Weighted clusters for the spin-1/2 Heisenberg model on a six-coordinated hexagonal net, J = (0.5, 0.2, 1)

Spins 1/2 sit on an infinite six-coordinated hexagonal net. Its 3D cell has six sites (A1 to A6), and A5(1,0,0) is A5 shifted by (1,0,0) cells. Each cell's 18 bonds form three symmetry classes:
class 1, J₁ = 0.5: A1–A5(1,0,0), A1–A5(1,0,−1), A2–A6, A2–A6(0,0,−1), A3–A4, A3–A4(0,0,−1) (making chains)
class 2, J₂ = 0.2: A1–A2, A1–A3(1,1,0), A2–A3(1,1,0), A4–A5(1,1,0), A4–A6(1,0,0), A5–A6(0,−1,0) (making triangles)
class 3, J₃ = 1: A1–A2(0,−1,0), A1–A3, A2–A3(0,1,0), A4–A5, A4–A6, A5–A6 (making triangles)
H = Σ J Sᵢ·Sⱼ counts each bond once, with ħ = 1. Bound the ground-state energy per site, e.

Bounds are rounded outwards (lower ones down, upper ones up), and a tiny safety margin can shift even round values. Unless stated otherwise, gaps and percentages come from the printed numbers.

Let c₁, c₂, c₃ be the means of ⟨S·S⟩ over each class. Then e = 0.5 c₁ + 0.2 c₂ + c₃. Adding angular momenta shows 2c₁ + c₂ ≥ −5/4 on a three-arm star (A1, A2, A5(1,0,0), A5(1,0,−1)), 2c₁ + 2c₃ ≥ −3/2 on a four-arm star (A1, A3, A2(0,−1,0), A5(1,0,0), A5(1,0,−1)) and 3c₃ ≥ −3/4 on a triangle (A1, A3, A2(0,−1,0)). Multiplying by 0.2, 0.05 and 0.3 and summing gives e ≥ −0.5500.

Any state bounds e from above. These repeat a unit along the given cell vectors, perhaps with commuting or disjoint gates on top, so that interval arithmetic can evaluate them on the infinite lattice.
optimized unit | repeated by | e ≤
six unentangled spins | (1,0,0) (0,1,0) (0,0,1) | −0.275 + 10⁻⁶
six spins with 18 commuting gates exp(−iθSᶻSᶻ), one a bond, in local axes | (1,0,0) (0,1,0) (0,0,1) | −0.3689
one 12-site cluster | (1,1,−1) (1,0,0) (0,1,1) | −0.3562
two 12-site clusters joined by six 4-site gates | (2,3,−1) (1,0,0) (0,1,1) | −0.3733

For Anderson's cluster bound, spread one cell's total couplings, 3 for c₁, 1.2 for c₂ and 6 for c₃, over the matching terms in a cluster, to make an operator W. Averaged over its symmetry copies, ⟨W⟩ = 6e in the ground state, so e ≥ λ/6 for its lowest eigenvalue λ. The weights can be tuned, and other terms added with weights that cancel over equivalent places, since neither changes that average. These are five of 46 clusters tried with tuned weights, each the best trade-off of bound and simplicity in its size range, except IV, picked as a weaker contrast:
I, A1 with its six neighbours: A1, A2(0,−1,0), A3, A3(1,1,0), A2, A5(1,0,0), A5(1,0,−1)
II, A1 with its six neighbours and two further sites: A1, A2(0,−1,0), A3, A3(1,1,0), A2, A5(1,0,0), A5(1,0,−1), A4, A4(0,0,−1)
III, a class-3 bond with its nine neighbours: A1, A2(0,−1,0), A3, A3(1,0,0), A1(0,−1,0), A2, A3(1,1,0), A5(1,0,0), A5(1,0,−1), A6(0,−1,0), A6(0,−1,−1)
IV, a hexagon with six of its 18 neighbours: A1, A2, A3(0,1,0), A1(−1,0,0), A2(−1,−1,0), A3, A4, A5, A6, A4(0,0,−1), A5(0,0,−1), A6(0,0,−1)
V, A1 with its six neighbours and six further sites: A1, A2(0,−1,0), A3, A3(1,1,0), A2, A3(1,0,0), A5(1,0,0), A5(1,0,−1), A2(1,0,0), A6(1,0,0), A6(1,0,−1), A4(1,0,0), A4(1,0,−1)

The table has certified lower bounds on e, with the number of free weights in brackets. The gap is from a row's best bound to the best trial state's energy, relative to that energy's magnitude, 0.3733.
cluster | sites | bonds by class | equal weights | tuned weights | added pair terms | added four-site terms | gap | seconds
I | 7 | 2+3+3 | −0.5501 | −0.4470 (4) | none free | none free | 20% | <0.1
II | 9 | 4+3+3 | −0.4835 | −0.4448 (5) | −0.4406 (10) | −0.4398 (19) | 18% | 0.5
III | 11 | 4+6+3 | −0.4835 | −0.4421 (8) | −0.4371 (19) | −0.4345 (84) | 16% | 20
IV | 12 | 6+3+9 | −0.4940 | −0.4672 (1) | −0.4670 (2) | none free | 25% | 0.6
V | 13 | 6+4+10 | −0.4924 | −0.4399 (11) | −0.4325 (31) | not run | 16% | 7
On V, tuned weights close 44% of the gap from −0.4924 and added pair terms 6.2%. The 11 sites of III beat the 12 of IV by 0.0325.

Number the sites of V from 1 to 13. Each row's terms share its weight evenly.
for | terms | equal weight | mean in a ground state of that W | tuned weight
c₁ | 1–7, 1–8 | 1 | −0.449 | 2.57
c₁ | 6–12, 6–13 | 1 | −0.445 | 0.182
c₁ | 9–10, 9–11 | 1 | −0.311 | 0.248
c₂ | 1–4 | 0.3 | 0.047 | 0.53
c₂ | 1–5 | 0.3 | −0.206 | 0.475
c₂ | 2–6 | 0.3 | −0.166 | 0.042
c₂ | 4–5 | 0.3 | −0.407 | 0.153
c₃ | 1–2 | 0.6 | 0.020 | 1.526
c₃ | 1–3 | 0.6 | −0.053 | 1.508
c₃ | 2–3 | 0.6 | −0.701 | 0.865
c₃ | 4–9 | 0.6 | −0.498 | 0.062
c₃ | 7–10, 8–11 | 1.2 | −0.269 | 0.736
c₃ | 7–12, 8–13 | 1.2 | −0.009 | 0.717
c₃ | 10–12, 11–13 | 1.2 | −0.380 | 0.586
Equal weights let c₃ be −0.701 on 2–3 but 0.020 on the equivalent 1–2. Tuning gives these two terms the weights 0.87 and 1.5, and both means become −0.216 in a mixture of the tuned W's lowest states. For total Sᶻ = 1/2, 3/2, 5/2, 7/2, 9/2, W's lowest levels are −2.6391, −2.6391, −2.6005, −2.4730, −1.9597, and no other sector goes below the least of them. With these rounded weights, interval Cholesky factorization proves W ≥ −2.6392, so e ≥ −0.4399.

That optimum still tells apart operators that the lattice makes equivalent. Added terms equalize the sets (a), (b) and (c) in turn, each the best of up to four tried, using ten of the 20 further free weights.
set | added terms | mean just before its turn | weight
(a) | S·S on 1–10, 1–11 | 0.106 | −0.099
(a) | S·S on 2–7, 2–8 | 0.125 | 0.727
(a) | S·S on 4–10, 4–11 | 0.050 | −0.046
(a) | S·S on 6–7, 6–8 | 0.046 | −0.199
(a) | S·S on 9–12, 9–13 | 0.123 | −0.383
(b) | S·S on 1–12, 1–13 | 0.105 | −0.068
(b) | S·S on 3–7, 3–8 | 0.140 | 0.69
(b) | S·S on 6–10, 6–11 | 0.084 | −0.324
(b) | S·S on 7–9, 8–9 | 0.074 | −0.298
(c) | S·S on 1–6 | −0.077 | 0.034
(c) | S·S on 1–9 | −0.072 | 0.112
(c) | S·S on 3–5 | −0.004 | 0.045
(c) | S·S on 6–9 | −0.157 | −0.191
The 14 earlier weights are now 2.734, 0.134, 0.132, 0.584, 0.444, 0.045, 0.127, 1.657, 1.628, 0.61, 0.093, 0.731, 0.754, 0.527. With this rounding, W ≥ −2.5974, so e ≥ −0.4329, a gain of 0.007. With unrounded weights, the three steps bring 28%, 50% and 22% of the gain. The table's −0.4325 comes from a separate certificate, with all 31 free weights tuned to seven decimals.

The best lower bound is the table's entry for V with added pair terms, whose certificate isn't printed. So −0.4325 ≤ e ≤ −0.3733, which is 0.0983 to 0.1575 below the unentangled state's −0.275. Diagonalizing 18 sites with periods (1,1,−1) (1,0,1) (0,1,1) gives an uncertified −0.4139.
uncertified mean | optimum of cluster V | best trial state | difference × coefficient in e
c₁ | −0.3725 | −0.2933 | 0.0396
c₂ | −0.1375 | −0.0836 | 0.0108
c₃ | −0.2187 | −0.2099 | 0.0088
The last column adds up to 0.0592, which is cluster V's gap.

Retuning cluster V, without added terms, at other values of J₁ gives these bounds, beside its uncertified means:
J₁ | e ≥ | c₁ | c₂ | c₃
−0.1 | −0.3120 | 0.15 | −0.24 | −0.25
0.1 | −0.3127 | −0.19 | −0.23 | −0.25
0.3 | −0.3671 | −0.33 | −0.17 | −0.23
0.7 | −0.5214 | −0.42 | −0.13 | −0.20
0.9 | −0.6078 | −0.44 | −0.12 | −0.19
1.3 | −0.7893 | −0.46 | −0.11 | −0.17
Used as a trial state at another J₁, the original ground state has energy e + (c₁)(J₁ − 0.5), which can't be below that row's bound. Since e ≤ −0.3733, J₁ = 1.3 gives c₁ ≥ (−0.7893 + 0.3733)/0.8 ≥ −0.520 and J₁ = 0.1 gives c₁ ≤ (−0.3127 + 0.3733)/(−0.4) ≤ −0.151.